A ladder of bounds on the lowest ¹A₁, ³B₂ and ¹B₂ levels of He₃⁴⁺ beside a charge −1 (60° rhombus, R = 1.25 bohr)

Two electrons move in the continuum around fixed point charges: He(1), He(2), He(3) and X go round a rhombus of side R, whose angle at He(1) is 60°, where R = 1.25. In atomic units Ĥ = h₁ + h₂ + 1/r₁₂, with h = −∇²/2 − 2/r_He(1) − 2/r_He(2) − 2/r_He(3) + 1/r_X. Energies omit the Coulomb energy among the centres, −3·2/1.25 + 2·4/1.25 + 4/2.165 ≈ 3.448. The point group is C2v, with He(1) at (0, 1.08, −0.09), He(2) at (0, 0, 0.54), He(3) at (0, −1.08, −0.09) and X at (0, 0, −0.71). In each of the sectors ¹A₁ (totally symmetric), ³B₂ (transforming like y) and ¹B₂, the levels are E₀ ≤ E₁ ≤ …, with each multiplet counted once. Enclose E₀.

Bounds are rounded outwards (lower ones and ρ down, upper ones up). Percentage gaps come from the printed numbers.

The simplest bound drops the negative charge, which only repels the electrons, and unites the other centres. With the hydrogen-like g_A = −∇²/2 − 6/r_A, h ≥ (1/3)g_He(1) + (1/3)g_He(2) + (1/3)g_He(3), so dropping the electrons' own repulsion and filling each g's shells gives at least −36 for singlets (1s²) and −22.5 for triplets (1s 2s). The states of h below −0.58 are counted by the eigenvalues above 1 of its Birman–Schwinger kernel. Expanding that in 2024 Sturmians, with a bound on the rest, shows that eigenvalue number 31 is at most 0.981, so there are only 30: 13×a₁ + 7×b₂ + 7×b₁ + 3×a₂. Gaussian orbitals |i⟩ approximate those, and 3×b₂ + 4×a₁ + a₂ + 2×b₁ more allow for correlation. Bounds on their residuals prove h ≥ Σ eᵢ|i⟩⟨i| − 0.58(1 − P), where P projects on all 40. These are the main ones used below, with their radius about the centre of |charge|, their mean inverse distance from each kind of centre (which shows where they sit) and their e:

orbital | √⟨r²⟩ | ⟨1/r_He(1)⟩ | ⟨1/r_He(2)⟩ | ⟨1/r_X⟩ | e
1a₁ | 0.972 | 0.97 | 1.80 | 0.82 | −4.584
1b₂ | 1.31 | 1.32 | 0.83 | 0.75 | −3.587
2a₁ | 1.36 | 1.11 | 1.26 | 0.72 | −2.893
3a₁ | 2.1 | 0.55 | 0.77 | 0.55 | −1.885
2b₂ | 2.3 | 0.59 | 0.59 | 0.48 | −1.517
3b₂ | 2.8 | 0.50 | 0.46 | 0.43 | −1.357

¹A₁ has 17·18/2 (a₁⊗a₁) + 10·11/2 (b₂⊗b₂) + 9·10/2 (b₁⊗b₁) + 4·5/2 (a₂⊗a₂) = 263 configurations. ³B₂ has 17·10 (a₁⊗b₂) + 9·4 (b₁⊗a₂) = 206 configurations. ¹B₂ has 17·10 (a₁⊗b₂) + 9·4 (b₁⊗a₂) = 206 configurations. Without repulsion a configuration has its bare energy, the sum of its e. A state with an electron outside P is only known to lie above −4.584 − 0.58 = −5.164, a ceiling on every bound from these orbitals. Bazley's projection restores part of the repulsion: by Cauchy–Schwarz, 1/r₁₂ is at least the operator that is (Q r₁₂ Q)⁻¹ on a set Q of configurations and 0 elsewhere, so that replacement lowers every level.

Alone in Q, a configuration is lifted by 1/⟨r₁₂⟩, which is less than its true ⟨1/r₁₂⟩, while the others stay at their bare energies. The lowest few are:

sector | configuration | bare | ⟨r₁₂⟩ | bare + 1/⟨r₁₂⟩ | ⟨1/r₁₂⟩
¹A₁ | (1a₁)² | −4.584 − 4.584 = −9.168 | 1.162 | −8.31 | 1.16
¹A₁ | 1a₁ 2a₁ | −4.584 − 2.893 = −7.477 | 1.366 | −6.74 | 1.12
¹A₁ | (1b₂)² | −3.587 − 3.587 = −7.174 | 1.639 | −6.56 | 0.936
¹A₁ | 1a₁ 3a₁ | −4.584 − 1.885 = −6.469 | 1.919 | −5.95 | 0.719
³B₂ | 1a₁ 1b₂ | −4.584 − 3.587 = −8.171 | 1.772 | −7.61 | 0.644
³B₂ | 1b₂ 2a₁ | −3.587 − 2.893 = −6.480 | 2.088 | −6.00 | 0.568
³B₂ | 1a₁ 2b₂ | −4.584 − 1.517 = −6.101 | 2.173 | −5.64 | 0.546
³B₂ | 1a₁ 3b₂ | −4.584 − 1.357 = −5.941 | 2.831 | −5.59 | 0.425
¹B₂ | 1a₁ 1b₂ | −4.584 − 3.587 = −8.171 | 1.221 | −7.35 | 1.07
¹B₂ | 1b₂ 2a₁ | −3.587 − 2.893 = −6.480 | 1.303 | −5.71 | 1.11
¹B₂ | 1a₁ 2b₂ | −4.584 − 1.517 = −6.101 | 2.145 | −5.63 | 0.597
¹B₂ | 1a₁ 3b₂ | −4.584 − 1.357 = −5.941 | 2.810 | −5.59 | 0.479

With Q made of all configurations of the lowest orbitals (49 s in all), each sector's first two levels are bounded as follows:

orbitals | size of Q in ¹A₁ | E₀ ≥ | E₁ ≥ | size of Q in ³B₂ | E₀ ≥ | E₁ ≥ | size of Q in ¹B₂ | E₀ ≥ | E₁ ≥
1 | 1 | −8.308 | −7.477 | 0 | −8.171 | −6.480 | 0 | −8.171 | −6.480
2 | 2 | −8.285 | −7.477 | 1 | −7.607 | −6.480 | 1 | −7.352 | −6.480
3 | 4 | −8.255 | −6.743 | 2 | −7.592 | −6.101 | 2 | −7.332 | −6.101
4 | 5 | −8.252 | −6.743 | 2 | −7.592 | −6.101 | 2 | −7.332 | −6.101
6 | 12 | −8.236 | −6.739 | 4 | −7.584 | −6.101 | 4 | −7.327 | −6.101
9 | 18 | −8.233 | −6.733 | 13 | −7.577 | −5.964 | 13 | −7.306 | −5.692
13 | 34 | −8.229 | −6.721 | 21 | −7.577 | −5.960 | 21 | −7.305 | −5.689
30 | 153 | −8.221 | −6.713 | 112 | −7.572 | −5.955 | 112 | −7.296 | −5.681
35 | 203 | −8.212 | −6.698 | 163 | −7.566 | −5.941 | 163 | −7.272 | −5.665
40 | 263 | −8.180 | −6.663 | 206 | −7.555 | −5.928 | 206 | −7.243 | −5.657

For a normalized ψ of K symmetrized correlated Gaussians, λ = ⟨Ĥ⟩ is an upper bound and r = (Ĥ − λ)ψ is the residual. If λ < ρ ≤ E₁, then (Ĥ − E₀)(Ĥ − ρ) ≥ 0, which gives Temple's E₀ ≥ λ − ‖r‖²/(ρ − λ). Even with half its kinetic energy, h is certified to stay above −7.1. So with T the electrons' kinetic energy and any s > 0, Ĥ + c ≥ (T + s)/2 for c = 14.2 + s/2. Dividing the product by Ĥ + c discounts the residual's short wavelengths, and gives the weighted bound E₀ ≥ λ − μ(ρ + c)/(ρ − λ) for a certified μ ≥ 2⟨r|(T + s)⁻¹|r⟩. Both norms are rounded up far enough to cover the rounding of λ.

¹A₁ has ρ = −6.663, s = 2 and c = 15.2:

K | λ | ‖r‖² | μ | Temple's bound | weighted bound | seconds
4 | −8.012 | 8.50 | 0.248 | −14.32 | −9.582 | 0.3
8 | −8.089 | 6.85 | 0.103 | −12.90 | −8.706 | 0.6
16 | −8.123 | 4.33 | 0.0257 | −11.09 | −8.274 | 1.4
32 | −8.1316 | 1.96 | 0.00547 | −9.47 | −8.1634 | 3.0
64 | −8.13355 | 0.927 | 0.000748 | −8.764 | −8.13790 | 8.5
128 | −8.133786 | 0.342 | 8.38×10⁻⁵ | −8.367 | −8.134273 | 28
256 | −8.1338118 | 0.145 | 1.05×10⁻⁵ | −8.2324 | −8.1338728 | 110

In the last row ρ − λ = 1.4708118, so the weighted bound subtracts 1.05×10⁻⁵·8.537/1.4708118 ≤ 0.0000610.

³B₂ has ρ = −5.928, s = 5 and c = 16.7:

K | λ | ‖r‖² | μ | Temple's bound | weighted bound | seconds
4 | −7.429 | 8.55 | 0.185 | −13.13 | −8.757 | 0.3
8 | −7.508 | 5.16 | 0.0600 | −10.78 | −7.918 | 0.7
16 | −7.5356 | 3.22 | 0.0139 | −9.54 | −7.6288 | 1.4
32 | −7.5410 | 1.84 | 0.00267 | −8.69 | −7.5589 | 3.2
64 | −7.54206 | 0.747 | 0.000368 | −8.005 | −7.54452 | 9.3
128 | −7.542210 | 0.255 | 4.71×10⁻⁵ | −7.701 | −7.542525 | 29
256 | −7.5422261 | 0.105 | 6.40×10⁻⁶ | −7.6073 | −7.5422689 | 110

In the last row ρ − λ = 1.6142261, so the weighted bound subtracts 6.40×10⁻⁶·10.772/1.6142261 ≤ 0.0000428.

¹B₂ has ρ = −5.657, s = 5 and c = 16.7:

K | λ | ‖r‖² | μ | Temple's bound | weighted bound | seconds
4 | −7.081 | 9.63 | 0.206 | −13.85 | −8.679 | 0.3
8 | −7.157 | 6.17 | 0.0696 | −11.28 | −7.670 | 0.6
16 | −7.186 | 3.82 | 0.0197 | −9.69 | −7.329 | 1.3
32 | −7.1947 | 2.04 | 0.00433 | −8.53 | −7.2258 | 3.1
64 | −7.19644 | 0.792 | 0.000622 | −7.711 | −7.20091 | 8.4
128 | −7.196670 | 0.395 | 7.33×10⁻⁵ | −7.454 | −7.197196 | 29
256 | −7.1966946 | 0.134 | 1.05×10⁻⁵ | −7.2838 | −7.1967700 | 100

In the last row ρ − λ = 1.5396946, so the weighted bound subtracts 1.05×10⁻⁵·11.043/1.5396946 ≤ 0.0000754.

Here are the lower bounds together. In brackets is each one's gap to the best upper bound, relative to the ionization energy (the ion's ground energy, from a separate trial function, less this level's upper bound: −4.581 + 8.133 = 3.552 for ¹A₁, −4.581 + 7.542 = 2.961 for ³B₂, −4.581 + 7.196 = 2.615 for ¹B₂).

method | ¹A₁ | ³B₂ | ¹B₂
united positive centres | −36 (785%) | −22.5 (505%) | −36 (1101%)
bare | −9.168 (29%) | −8.171 (21%) | −8.171 (37%)
Bazley, one configuration | −8.308 (4.9%) | −7.607 (2.2%) | −7.352 (5.9%)
Bazley, 40 orbitals | −8.180 (1.3%) | −7.555 (0.43%) | −7.243 (1.8%)
Temple | −8.2324 (2.8%) | −7.6073 (2.2%) | −7.2838 (3.3%)
weighted | −8.1338728 (0.0017%) | −7.5422689 (0.0014%) | −7.1967700 (0.0029%)
E₀ ∈ | [−8.1338728, −8.1338118] | [−7.5422689, −7.5422261] | [−7.1967700, −7.1966946]

³B₂ − ¹A₁ is in [0.5915429, 0.5916467], and the first row whose bound on ³B₂ proves that order is "Bazley, one configuration". ¹B₂ − ¹A₁ is in [0.9370418, 0.9371782], and the first row whose bound on ¹B₂ proves that order is "Bazley, one configuration". The lowest triplet is ³B₂, as the same methods give ³A₁ ≥ −6.806, ³B₁ ≥ −6.098 and ³A₂ ≥ −5.544. The last trial functions have these means, which are not bounds (Σ runs over the electrons, and equivalent centres are averaged):

state | kinetic energy | r₁₂ | 1/r₁₂ | Σ1/r_He(1) | Σ1/r_He(2) | Σ1/r_X
¹A₁ | 3.759 | 1.41 | 0.912 | 2.038 | 3.138 | 1.622
³B₂ | 4.493 | 1.88 | 0.600 | 2.314 | 2.466 | 1.552
¹B₂ | 4.504 | 1.42 | 0.877 | 2.155 | 2.746 | 1.533